Which operators carry a lower bound: one C–C σ bond and one C–H σ bond of methyloxirane with its C1–C2 bond stretched to 3.10 Å

Methyloxirane (C₃H₆O, SMILES CC1CO1, with its heavy atoms numbered from the left), with its C1–C2 bond stretched from 1.51 to 3.10 Å. Bond lengths in Å: C1–H6 1.09. We keep 4 electrons in 4 atom-centred combinations of RHF/6-31G* orbitals, and freeze the other 28. They are 1 = sp(C1→H6), 2 = s(H6), 3 = sp(C1→C2), 4 = sp(C2→C1).

Let a_p and b_p remove an up and a down electron from orbital p, and E_pq = a_p†a_q + b_p†b_q. Then H = Σ h_pq E_pq + ½ Σ (pq|rs) (E_pq E_rs − δ_qr E_ps) is defined by these rounded integrals, with h_pq = h_qp and (pq|rs) = (qp|rs) = (rs|pq). Any others are set to zero. That can drop small repulsion integrals. With that and the rounding, this H is only a model of the active space. Energies are in millihartree.
h11 = −1669, h22 = −1366, h33 = −1481, h44 = −1047, h12 = −433, h13 = −71, h14 = 3, h23 = 26, h34 = −53
(11|11) = 801, (11|22) = 498, (11|33) = 549, (11|44) = 197, (22|22) = 819, (22|33) = 344, (22|44) = 163, (33|33) = 550, (33|44) = 240, (44|44) = 609
(12|12) = 14, (13|13) = 54, (23|23) = 6, (34|34) = 6
(11|12) = 9, (11|13) = 5, (11|24) = −3, (11|34) = −16, (22|12) = 24, (22|13) = −3, (22|23) = −26, (22|24) = −7, (22|34) = −4, (33|12) = −10, (33|13) = 18, (33|23) = 12, (33|34) = −7, (44|13) = 12, (44|23) = 7, (44|34) = −10
(12|23) = −3, (13|14) = −4, (13|34) = 2

E₀ is the lowest energy of this finite-basis H for 4 electrons with total spin 0. ⟨H⟩ is linear in the moments γ_pq = ⟨E_pq⟩ and Γ(pq|rs) = ⟨E_pq E_rs⟩ − δ_qr γ_ps, the spin-free one- and two-electron reduced density matrices (RDMs). As H is real, we can take the state to be real, with γ_pq = γ_qp and Γ(pq|rs) = Γ(rs|pq) = Γ(qp|sr). Minimizing ⟨H⟩ over all values of the moments that meet a chosen set of necessary conditions is a semidefinite program, and gives a lower bound (the variational 2-RDM method, or bootstrap).

Our operators are the excitations E_pq, the triplet excitations M_pq = √6 b_p†a_q, the singlet pairs S_pq = b_q a_p + b_p a_q, the triplet pairs T_pq = √6 a_q a_p, the hole pairs S† and T†, and c_p = √2 a_p and c†. The square roots only clear fractions. Averaging a state over all directions of its spin leaves γ and Γ unchanged, so we always do so, for trial states too. Then γ and Γ determine the averages of our operators' products, through ⟨a_p†a_q⟩ = γ_pq/2, ⟨a_p†b_r†b_s a_q⟩ = [2Γ(pq|rs) + Γ(ps|rq)]/6 and ⟨a_p†a_r†a_s a_q⟩ = [Γ(pq|rs) − Γ(ps|rq)]/6, and the same with a and b exchanged.

The N-representability conditions that we impose are:
- Sum rules, two for the number of electrons and one for the total spin: Σ γ_pp = 4, Σ_r Γ(pq|rr) = 3γ_pq and Σ_r Γ(pr|rq) = 0.
- The square O†O has ⟨O†O⟩ ≥ 0 for every real combination O of the operators in a chosen basis, so that their moment matrix ⟨A†B⟩ is positive semidefinite. It has a block for each type of operator, and the constant 1 counts as type E. Complete blocks give the P (S, T), Q (S†, T†) and G (E, M) conditions.

For a cubic operator O, the three-body terms cancel in the anticommutator {O†, O} = O†O + OO†, which we take as its square. So ⟨{O†, O}⟩ ≥ 0 is one more condition on the same moments (Erdahl). Cubic operators in the basis get blocks of their own, with entries ⟨{A†, B}⟩. The blocks Ec and Ma hold the products E_pq c_r (spin 1/2) and M_pq a_r (spin 3/2), and if complete they give the T2 condition. Sc and Ta hold S_pq c_r (spin 1/2) and T_pq a_r (spin 3/2), and give T1. Not all are independent, as S_pq c_r + S_qr c_p + S_rp c_q = 0.

This H is small enough to diagonalize, so we do that first. To make a trial state, we take the main kets of the exact lowest state, and optimize and round their amplitudes. This trial state, which we don't normalize, gives an upper bound. In its kets, pq creates the singlet pair a_p†b_q† + a_q†b_p†, and pp creates a_p†b_p†.
ψ = 200|12 34⟩ + 184|11 34⟩ + 143|22 34⟩ + 93|11 44⟩ + 86|12 44⟩ + 71|12 33⟩ + 62|11 33⟩ + 56|22 33⟩ + 55|22 44⟩ − 21|11 24⟩ + 14|14 22⟩ + 10|13 24⟩ − 5|11 23⟩ − 5|24 33⟩ − 5|33 44⟩ + 3|13 22⟩ + 3|23 44⟩
Its energy is U ≈ −4368.683, and its correlation energy, counted from the determinant of its most occupied natural orbitals, is 89. The orbitals hold 1.11, 0.89, 0.97 and 1.03 electrons. By the gap we mean U minus the lower bound, and by a gain or loss a rise or fall of the lower bound. We also use E₀ to judge our progress and decide when to stop.

With every linear and quadratic operator in the basis the gap is 1.600, and we keep those throughout. We start with all 116 cubic operators as well. The bound is then −4368.707, and the gap is 0.024. The question is which of our operators the bound needs, if we let the gap grow to a limit of about 1.1. Choices are made before rounding, and ties or very near ties are broken arbitrarily. Gains, losses and computed bounds follow from the rounded gaps, so a very small gain or loss shows as zero. Moments, matrix entries, weights and other diagnostics are each rounded from unrounded values, so they can disagree in the last digits, or show as zero when small. Numbers are computed in floating point unless they are called proved. Proved bounds are rounded outwards, and the windows between them come from the printed numbers, as do percentages. By the minimizer we mean the optimal moments, taken near their analytic centre if they aren't unique.

block | operators | gap without it | gap with no other cubic block
Ec | 64 | 0.073 | 0.024
Ma | 24 | 0.024 | 0.073
Sc | 24 | 0.024 | 0.073
Ta | 4 | 0.024 | 1.600

To make the search smaller, we first try removing each whole block, largest first, and do so unless the total loss would be too great. That removes blocks Ec, Ma and Ta, which leaves a gap of 0.073. We then try removing each operator in turn, and drop S13c2, S13c4, S22c4, S24c1, S24c3 and S44c3, which add little. That leaves a gap of 0.075. From here we remove one operator at a time. Removing an operator is like adding an infinite ε to its diagonal entry in the moment matrix. As ε grows, the bound falls at the rate Z, the operator's diagonal entry in the certificate's Gram matrix. But Z shrinks as other operators take over, at first over the range r = −Z/(dZ/dε). So Zr is a rough guide to the loss. It is usually too low, and far too low if the others can't take over fully. One extra solve gives Z and r for every operator, from the interior-point solver's Hessian on the central path at a barrier weight of gap/200. The first time, we try every removal by solving again. After that we try the four with the least Zr, five at random, and those that lost least when last tried. We take the one that loses least, and the tables show it with a random sample of the others that we tried.

With 18 operators left, the gap is 0.075. We try 18 removals, and show 7.
operator | Z | r | Zr | loss
S11c4 | 0.48 | 0.035 | 0.017 | 0.026
S12c4 | 11 | 0.00080 | 0.009 | 0.018
S14c3 | 52 | 0.000068 | 0.004 | 0.004
S22c1 | 66 | 0.00037 | 0.024 | 0.031
S33c4 | 12 | 0.00011 | 0.001 | 0.002
S34c1 | 17 | 0.00025 | 0.004 | 0.005
S34c2 | 13 | 0.00030 | 0.004 | 0.006
We remove S33c4, which takes three electrons from sp(C1→C2) and sp(C2→C1). That makes S14c2 matter more: its loss rises from 0.015 to 0.038.

With 17 operators left, the gap is 0.077. We try 10 removals, and show 6.
operator | Z | r | Zr | loss
S11c2 | 40 | 0.00061 | 0.024 | 0.033
S22c1 | 63 | 0.00081 | 0.051 | 0.054
S22c3 | 38 | 0.0013 | 0.049 | 0.030
S23c4 | 26 | 0.00012 | 0.003 | 0.008
S33c2 | 13 | 0.00061 | 0.008 | 0.018
S34c1 | 17 | 0.00059 | 0.010 | 0.013
We remove S23c4, which takes three electrons from s(H6), sp(C1→C2) and sp(C2→C1). That makes S34c1 matter more: its loss rises from 0.013 to 0.022.

Next we remove S44c1, which leaves a gap of 0.102.

With 15 operators left, the gap is 0.102. We try 7 removals.
operator | Z | r | Zr | loss
S11c3 | 30 | 0.0011 | 0.033 | 0.047
S14c3 | 45 | 0.00020 | 0.009 | 0.026
S22c3 | 33 | 0.0010 | 0.033 | 0.052
S23c1 | 151 | 0.00076 | 0.11 | 0.099
S33c1 | 0.46 | 0.016 | 0.007 | 0.013
S33c2 | 27 | 0.012 | 0.32 | 0.113
S34c1 | 12 | 0.00057 | 0.007 | 0.022
We remove S33c1, which takes three electrons from sp(C1→H6) and sp(C1→C2). That makes S34c1 matter more: its loss rises from 0.022 to 0.040.

With 14 operators left, the gap is 0.115. We try 12 removals, and show 7.
operator | Z | r | Zr | loss
S11c2 | 49 | 0.0014 | 0.069 | 0.130
S11c3 | 36 | 0.0023 | 0.083 | 0.060
S11c4 | 0.30 | 0.32 | 0.10 | 0.105
S14c3 | 68 | 0.00036 | 0.024 | 0.041
S33c2 | 25 | 0.017 | 0.43 | 0.115
S34c1 | 19 | 0.0011 | 0.021 | 0.040
S44c2 | 17 | 0.010 | 0.17 | 0.116
We remove S34c1, which takes three electrons from sp(C1→H6), sp(C1→C2) and sp(C2→C1). That makes S12c3 matter more: its loss rises from 0.249 to 0.425.

With 13 operators left, the gap is 0.155. We try 9 removals, and show 7.
operator | Z | r | Zr | loss
S11c2 | 40 | 0.0015 | 0.060 | 0.132
S11c3 | 30 | 0.0014 | 0.042 | 0.081
S11c4 | 0.20 | 0.42 | 0.084 | 0.127
S14c2 | 51 | 0.0011 | 0.056 | 0.077
S14c3 | 2.8 | 0.034 | 0.10 | 0.127
S22c3 | 33 | 0.0013 | 0.043 | 0.088
S33c2 | 28 | 0.022 | 0.62 | 0.149
We remove S14c2, which takes three electrons from sp(C1→H6), s(H6) and sp(C2→C1).

Next we remove S22c3, which leaves a gap of 0.261.

With 11 operators left, the gap is 0.261. We try 10 removals, and show 9.
operator | Z | r | Zr | loss
S11c2 | 50 | 0.0027 | 0.14 | 0.272
S11c3 | 0.94 | 0.41 | 0.39 | 0.232
S11c4 | 0.18 | 0.55 | 0.10 | 0.184
S12c3 | 71 | 0.027 | 1.9 | 1.013
S12c4 | 0.013 | 0.81 | 0.011 | 0.020
S14c3 | 1.7 | 0.037 | 0.063 | 0.091
S22c1 | 58 | 0.0014 | 0.081 | 0.257
S23c1 | 232 | 0.0074 | 1.7 | 1.015
S33c2 | 22 | 0.015 | 0.33 | 0.104
We remove S12c4, which takes three electrons from sp(C1→H6), s(H6) and sp(C2→C1).

With 10 operators left, the gap is 0.281. We try 8 removals, and show 6.
operator | Z | r | Zr | loss
S11c2 | 52 | 0.0028 | 0.15 | 0.265
S11c4 | 0.18 | 0.55 | 0.10 | 0.184
S14c3 | 1.7 | 0.035 | 0.060 | 0.088
S23c1 | 233 | 0.0069 | 1.6 | 1.001
S33c2 | 22 | 0.014 | 0.31 | 0.101
S44c2 | 12 | 0.014 | 0.17 | 0.097
We remove S14c3, which takes three electrons from sp(C1→H6), sp(C1→C2) and sp(C2→C1).
The new minimizer has Γ(14|23) = 0.014 (0.008 in ψ; coefficient 0 in ⟨H⟩). For A = S22c1, B = S11c2, C = S33c2 and D = S14c3,
⟨{A†, A}⟩ = 8 − 4γ11 − 8γ22 + 4Γ(11|22) + 4Γ(22|22) = 0.00570
⟨{A†, B}⟩ = 4γ12 − 4Γ(11|12) − 4Γ(12|22) = −0.00827, ⟨{B†, B}⟩ = 8 − 8γ11 − 4γ22 + 4Γ(11|11) + 4Γ(11|22) = 0.0139
⟨{A†, C}⟩ = −4Γ(13|23) = 0.0086, ⟨{B†, C}⟩ = 4Γ(13|13) = −0.0151, ⟨{C†, C}⟩ = 8 − 4γ22 − 8γ33 + 4Γ(22|33) + 4Γ(33|33) = 0.653
⟨{A†, D}⟩ = −2Γ(23|24) = −0.0062, ⟨{B†, D}⟩ = 2Γ(14|23) = 0.0288, ⟨{C†, D}⟩ = −2Γ(12|43) − 2Γ(13|42) = −0.750, ⟨{D†, D}⟩ = 4 − 2γ11 − 2γ33 − 2γ44 + Γ(11|33) + 2Γ(11|44) + 2Γ(14|41) + Γ(33|44) = 0.936
So O = A + 0.7B − 0.17C − 0.15D has ⟨{O†, O}⟩ = −0.00090, against 0.0015 in ψ.

With 9 operators left, the gap is 0.369. We try 6 removals, and show 5.
operator | Z | r | Zr | loss
S11c2 | 57 | 0.0028 | 0.16 | 0.246
S11c4 | 0.16 | 0.53 | 0.085 | 0.168
S12c3 | 72 | 0.054 | 3.9 | 0.957
S33c2 | 5.5 | 0.0024 | 0.013 | 0.039
S44c2 | 6.6 | 0.0019 | 0.013 | 0.014
We remove S44c2, which takes three electrons from s(H6) and sp(C2→C1).

With 8 operators left, the gap is 0.383. We try 6 removals.
operator | Z | r | Zr | loss
S11c2 | 63 | 0.0034 | 0.21 | 0.267
S11c3 | 0.80 | 0.60 | 0.48 | 0.323
S11c4 | 0.16 | 0.53 | 0.085 | 0.163
S22c1 | 55 | 0.0017 | 0.094 | 0.224
S33c2 | 0.12 | 0.45 | 0.054 | 0.134
S34c2 | 0.043 | 3.0 | 0.13 | 0.279
We remove S33c2, which takes three electrons from s(H6) and sp(C1→C2). That makes S34c2 matter more: its loss rises from 0.279 to 0.392.
The new minimizer has Γ(11|23) = −0.080 (−0.075 in ψ; coefficient 0 in ⟨H⟩) and Γ(13|13) = −0.006 (−0.002 in ψ; coefficient 54 in ⟨H⟩, counting every term with this moment). For A = S11c2, B = S11c3, C = S33c2 and D = S12c3,
⟨{A†, A}⟩ = 8 − 8γ11 − 4γ22 + 4Γ(11|11) + 4Γ(11|22) = 0.01444
⟨{A†, B}⟩ = −4γ23 + 4Γ(11|23) = −0.1339, ⟨{B†, B}⟩ = 8 − 8γ11 − 4γ33 + 4Γ(11|11) + 4Γ(11|33) = 1.593
⟨{A†, C}⟩ = 4Γ(13|13) = −0.0228, ⟨{B†, C}⟩ = −4Γ(12|13) = −0.119, ⟨{C†, C}⟩ = 8 − 4γ22 − 8γ33 + 4Γ(22|33) + 4Γ(33|33) = 0.66
⟨{A†, D}⟩ = 2γ13 − 2Γ(11|13) + 2Γ(12|23) = −0.0925, ⟨{B†, D}⟩ = −4γ12 + 4Γ(11|12) + 2Γ(12|33) = 0.20, ⟨{C†, D}⟩ = 2γ13 − 2Γ(12|23) − 2Γ(13|22) − 2Γ(13|33) = 0.08, ⟨{D†, D}⟩ = 4 − 2γ11 − 2γ22 − 2γ33 + 2Γ(11|22) + Γ(11|33) + 2Γ(12|21) + Γ(22|33) = 2.31
So O = A + 0.08B + 0.05C + 0.03D has ⟨{O†, O}⟩ = −0.00064, against 0.0011 in ψ.

With 7 operators left, the gap is 0.517. We try 7 removals, and show 6.
operator | Z | r | Zr | loss
S11c3 | 0.69 | 0.50 | 0.35 | 0.204
S11c4 | 0.16 | 0.50 | 0.080 | 0.154
S12c3 | 70 | 0.062 | 4.3 | 0.945
S22c1 | 64 | 0.0027 | 0.17 | 0.180
S23c1 | 232 | 0.018 | 4.2 | 0.942
S34c2 | 0.071 | 4.5 | 0.32 | 0.392
We remove S11c4, which takes three electrons from sp(C1→H6) and sp(C2→C1).
The new minimizer has Γ(13|31) = −0.570 (−0.566 in ψ; coefficient 54 in ⟨H⟩). For A = S23c1, B = S12c3, C = S11c4 and D = S34c2,
⟨{A†, A}⟩ = 4 − 2γ11 − 2γ22 − 2γ33 + Γ(11|22) + Γ(11|33) + 2Γ(22|33) + 2Γ(23|32) = 0.67020
⟨{A†, B}⟩ = −2 + γ11 + γ22 + γ33 − Γ(11|22) − Γ(12|21) + Γ(13|31) − Γ(22|33) − Γ(23|32) = −1.24487, ⟨{B†, B}⟩ = 4 − 2γ11 − 2γ22 − 2γ33 + 2Γ(11|22) + Γ(11|33) + 2Γ(12|21) + Γ(22|33) = 2.3135
⟨{A†, C}⟩ = −2Γ(12|43) − 2Γ(13|42) = −0.7566, ⟨{B†, C}⟩ = 2Γ(12|43) = 1.450, ⟨{C†, C}⟩ = 8 − 8γ11 − 4γ44 + 4Γ(11|11) + 4Γ(11|44) = 1.75
⟨{A†, D}⟩ = γ14 + Γ(12|24) − Γ(13|34) − Γ(14|33) = −0.047, ⟨{B†, D}⟩ = γ14 − Γ(12|24) − Γ(13|34) − Γ(14|22) − Γ(14|33) = 0.024, ⟨{C†, D}⟩ = −2Γ(12|13) = −0.06, ⟨{D†, D}⟩ = 4 − 2γ22 − 2γ33 − 2γ44 + Γ(22|33) + Γ(22|44) + 2Γ(33|44) + 2Γ(34|43) = 3.41
So O = A + 0.56B − 0.03C + 0.01D has ⟨{O†, O}⟩ = −0.00058, against 0.00046 in ψ.

Next we remove these, with the gap after each: S22c1 → 0.850; S11c3 → 0.872.

We stop at four operators, the fewest that we set out to keep. The cheapest further removal, of S11c2, would leave a gap of 0.905. We end with these 4 cubic operators, for which the bound is −4369.555 and the gap is 0.872:
Block Sc: S11c2, S12c3, S23c1, S34c2

Losses don't add. Two operators that can stand in for each other lose more together than the sum, and two that need each other lose less. We try all 6 pairs that share an orbital or a block:
A | B | without A | without B | without both
S11c2 | S12c3 | 0.033 | 0.728 | 0.728
S11c2 | S23c1 | 0.033 | 0.728 | 0.728
S11c2 | S34c2 | 0.033 | 0.231 | 0.232
S12c3 | S23c1 | 0.728 | 0.728 | 0.728
S12c3 | S34c2 | 0.728 | 0.231 | 0.728
S23c1 | S34c2 | 0.728 | 0.231 | 0.728

For comparison, a greedy search upwards from no cubic operators picks these, with the gap after each: M11a4 and M22a4 → 1.104; M21a2 → 0.846; M41a2 → 0.774.

The dual solution is a certificate: it writes ⟨H⟩ as the bound plus nonnegative terms, such as weighted squares. A term's slack is its value in ψ, so the slacks add up to the gap and show where the bound, or ψ, falls short. In a tight certificate, an operator's square can therefore have a large weight only if the operator nearly annihilates ψ. A certificate's split into squares isn't unique, so squares that we quote in different places can come from different splits.

The sum-of-squares certificate for the conditions that we chose, rounded to rational numbers and verified in exact arithmetic, proves E₀ ≥ −4369.556. These are some of its main squares:
weight | operator | slack
400 | E22 + 0.36 E12 − 0.31 E21 − 1.16 + … | 0.12
313 | E11 − 0.48 E12 + 0.35 E21 − 1.19 + … | 0.08
64 | S12† + 0.72 S11† + 0.5 S22† + 0.09 S33† + … | 0.08
53 | S12 − 0.63 S22 − 0.57 S11 + 0.16 S13 + … | 0.02
23 | M22 + 0.67 M12 + 0.55 M33 − 0.55 M21 + … | 0.04
198 | S23c1 + 0.54 S12c3 − 0.06 S11c2 + … | 0.16
The operator S12 − 0.9 S11 takes an electron from the antibonding combination of s(H6) and sp(C1→H6), φ2 − 0.9φ1 (where φ_p is orbital p), which holds only 0.02 electrons. So its square averages to only 0.033 in ψ, against 1.2 for S12 alone.
The operator M22 − 0.9 M21 takes an electron from the antibonding combination of s(H6) and sp(C1→H6), φ2 − 0.9φ1, which holds only 0.02 electrons. So its square averages to only 0.060 in ψ, against 1.7 for M22 alone.
To see why S23c1 and S12c3 go together, note that (S23c1)†|12 34⟩ = −0.5 (S12c3)†|12 34⟩ and (S23c1)†|13 24⟩ = −0.5 (S12c3)†|12 34⟩. In ψ, |12 34⟩ and |13 24⟩ have amplitudes 200 and 10, so they cancel in the adjoint of S23c1 + 0.53 S12c3. Its square averages to 0.0011 in ψ, against 0.66 for S23c1 alone.

With the trial state, we have proved −4369.556 ≤ E₀ ≤ −4368.683, a window of 0.873, or 1.0% of ψ's correlation energy. Our earlier diagonalization gave E₀ ≈ −4368.707, so the lower bound is off by 0.849 and the upper by 0.024.